A wire network of seven cells at flux 1/10 per square

1 · · ·
2 3 4 4
2 2 5 5
6 · 7 ·

Equal digits mark the unit squares of one cell, and thin wires follow the cells' outlines. With f = 1/10 flux quanta per square, bound the lowest eigenvalue λ of (−i d/ds − a)², where a is the vector potential along a wire and junctions are Kirchhoff. In a superconductor, λ sets the Little–Parks shift of Tc.

Bounds are rounded outwards (lower ones down, upper ones up). Percentages come from the printed bounds.

From the picture's lower left corner, the junctions are at A(0, 3), B(1, 3), C(2, 3), D(2, 2), E(4, 2), F(0, 1), G(1, 1), H(2, 1), I(3, 1). A ring of length P whose flux is δ from an integer costs at least (2πδ/P)². Share out each wire's kinetic energy among rings:

cells enclosed | wires | P | flux | level | share | share×level ≥
1 | AB AB′ | 4 | 1/10 | π²/400 | 3/5 | 0.0148
4 | CD CE DE | 6 | 1/5 | π²/225 | 1/10 | 0.0043
6 | FG FG′ | 4 | 1/10 | π²/400 | 3/5 | 0.0148
7 | HI HI′ | 4 | 1/10 | π²/400 | 3/5 | 0.0148
2, 5 | AB AF BD DE EI FG GH HI | 12 | 1/2 | π²/144 | 3/10 | 0.0205
3, 4 | BC BD CE DE | 8 | 3/10 | 9π²/1600 | 3/10 | 0.0166
5, 7 | DE DH EI HI′ | 8 | 3/10 | 9π²/1600 | 1/10 | 0.0055
1, 2, 3 | AB′ AF BC CD DH FG GH | 10 | 1/2 | π²/100 | 1/10 | 0.0098
1, 2, 6 | AB′ AF BD DH FG′ GH | 12 | 1/2 | π²/144 | 3/10 | 0.0205
2, 3, 6 | AB AF BC CD DH FG′ GH | 10 | 1/2 | π²/100 | 1/10 | 0.0098
3, 4, 5 | BC BD CE DH EI HI | 10 | 1/2 | π²/100 | 1/10 | 0.0098
4, 5, 7 | CD CE DH EI HI′ | 10 | 1/2 | π²/100 | 3/10 | 0.0296

No wire's shares may exceed 1 in all, and each wire collects share×level from every ring through it. The phase θ is for later.

wire | cells beside it | ℓ | θ = 2πf∫x dy | share used | cost per probability
AB | 1, 2 | 1 | 0 | 1 | 0.0148 + 0.0205 + 0.0098 = 0.0451
AB′ | 1 | 3 | −π/5 | 1 | 0.0148 + 0.0098 + 0.0205 = 0.0451
AF | 2 | 2 | 0 | 4/5 | 0.0205 + 0.0098 + 0.0205 + 0.0098 = 0.0606
BC | 3 | 1 | 0 | 3/5 | 0.0166 + 0.0098 + 0.0098 + 0.0098 = 0.0460
BD | 2, 3 | 2 | −π/5 | 1 | 0.0205 + 0.0166 + 0.0205 + 0.0098 = 0.0674
CD | 3, 4 | 1 | −2π/5 | 3/5 | 0.0043 + 0.0098 + 0.0098 + 0.0296 = 0.0535
CE | 4 | 3 | −4π/5 | 4/5 | 0.0043 + 0.0166 + 0.0098 + 0.0296 = 0.0603
DE | 4, 5 | 2 | 0 | 4/5 | 0.0043 + 0.0205 + 0.0166 + 0.0055 = 0.0469
DH | 2, 5 | 1 | −2π/5 | 1 | 0.0055 + 0.0098 + 0.0205 + 0.0098 + 0.0098 + 0.0296 = 0.0850
EI | 5 | 2 | −4π/5 | 4/5 | 0.0205 + 0.0055 + 0.0098 + 0.0296 = 0.0654
FG | 2, 6 | 1 | 0 | 1 | 0.0148 + 0.0205 + 0.0098 = 0.0451
FG′ | 6 | 3 | π/5 | 1 | 0.0148 + 0.0205 + 0.0098 = 0.0451
GH | 2 | 1 | 0 | 4/5 | 0.0205 + 0.0098 + 0.0205 + 0.0098 = 0.0606
HI | 5, 7 | 1 | 0 | 1 | 0.0148 + 0.0205 + 0.0098 = 0.0451
HI′ | 7 | 3 | π/5 | 1 | 0.0148 + 0.0055 + 0.0296 = 0.0499

The cheapest wire bounds the whole, so λ ≥ 0.0451, set by AB, AB′, FG, FG′ and HI. From above, London's trial state has constant modulus. If its phase winds (0, 0, 0, 0, 0, 0, 0) times around the cells, its loop currents 2πj obey Kirchhoff's equations, with lengths as resistances and winding − flux as the source:

4j₁ − j₂ = −1/10
−j₁ + 8j₂ − 2j₃ − j₅ − j₆ = −3/10
−2j₂ + 4j₃ − j₄ = −1/10
−j₃ + 6j₄ − 2j₅ = −1/5
−j₂ − 2j₄ + 6j₅ − j₇ = −1/5
−j₂ + 4j₆ = −1/10
−j₅ + 4j₇ = −1/10

Thus j ≈ (−0.04481, −0.07924, −0.08294, −0.07329, −0.07840, −0.04481, −0.04460), and Σj×(right side) ≈ 0.07583. Times 4π², over the total length 27, this gives λ ≤ 0.1109. The windings (0, 1, 0, 0, 0, 0, 0) give the next-lowest value, 0.1157.

Solving on each wire gives an exact count. The levels below k² number Σ⌊kℓ/π⌋ plus the negative pivots of the Hermitian matrix with diagonal Σ cot kℓ and off-diagonals −Σexp(iθ)/sin kℓ.

Here every kℓ is below π, so only the pivots count.

k | pivots, A to I | count
0.3203 | 5.05, 4.54, 4.51, 4.22, 1.95, 3.01, 0.798, 1.84, 0.0033 | 0
0.3204 | 5.05, 4.54, 4.50, 4.21, 1.95, 3.01, 0.791, 1.81, −0.0011 | 1

The count gives 0.102592 ≤ λ ≤ 0.102657. The rings reach 44% of that upper bound, and London's exceeds it by 8.0%.

The three methods at this and other fields:

flux f | rings' bound, best shares | λ | London's bound | windings
1/16 | 0.0245 | 0.0424 to 0.0425 | 0.0434 | (0, 0, 0, 0, 0, 0, 0)
1/10 | 0.0472 | 0.102592 to 0.102657 | 0.111 | (0, 0, 0, 0, 0, 0, 0)
1/8 | 0.0520 | 0.107 to 0.108 | 0.121 | (0, 1, 0, 0, 0, 0, 0)
3/16 | 0.0642 | 0.121 to 0.122 | 0.166 | (0, 1, 0, 1, 0, 0, 0)
1/4 | 0.0629 | 0.150 to 0.151 | 0.189 | (0, 1, 0, 0, 1, 0, 0)
3/8 | 0.0648 | 0.196 to 0.197 | 0.270 | (0, 1, 0, 1, 1, 0, 0)
1/2 | 0.0972 | 0.177 to 0.178 | 0.372 | (0, 2, 0, 1, 1, 0, 1)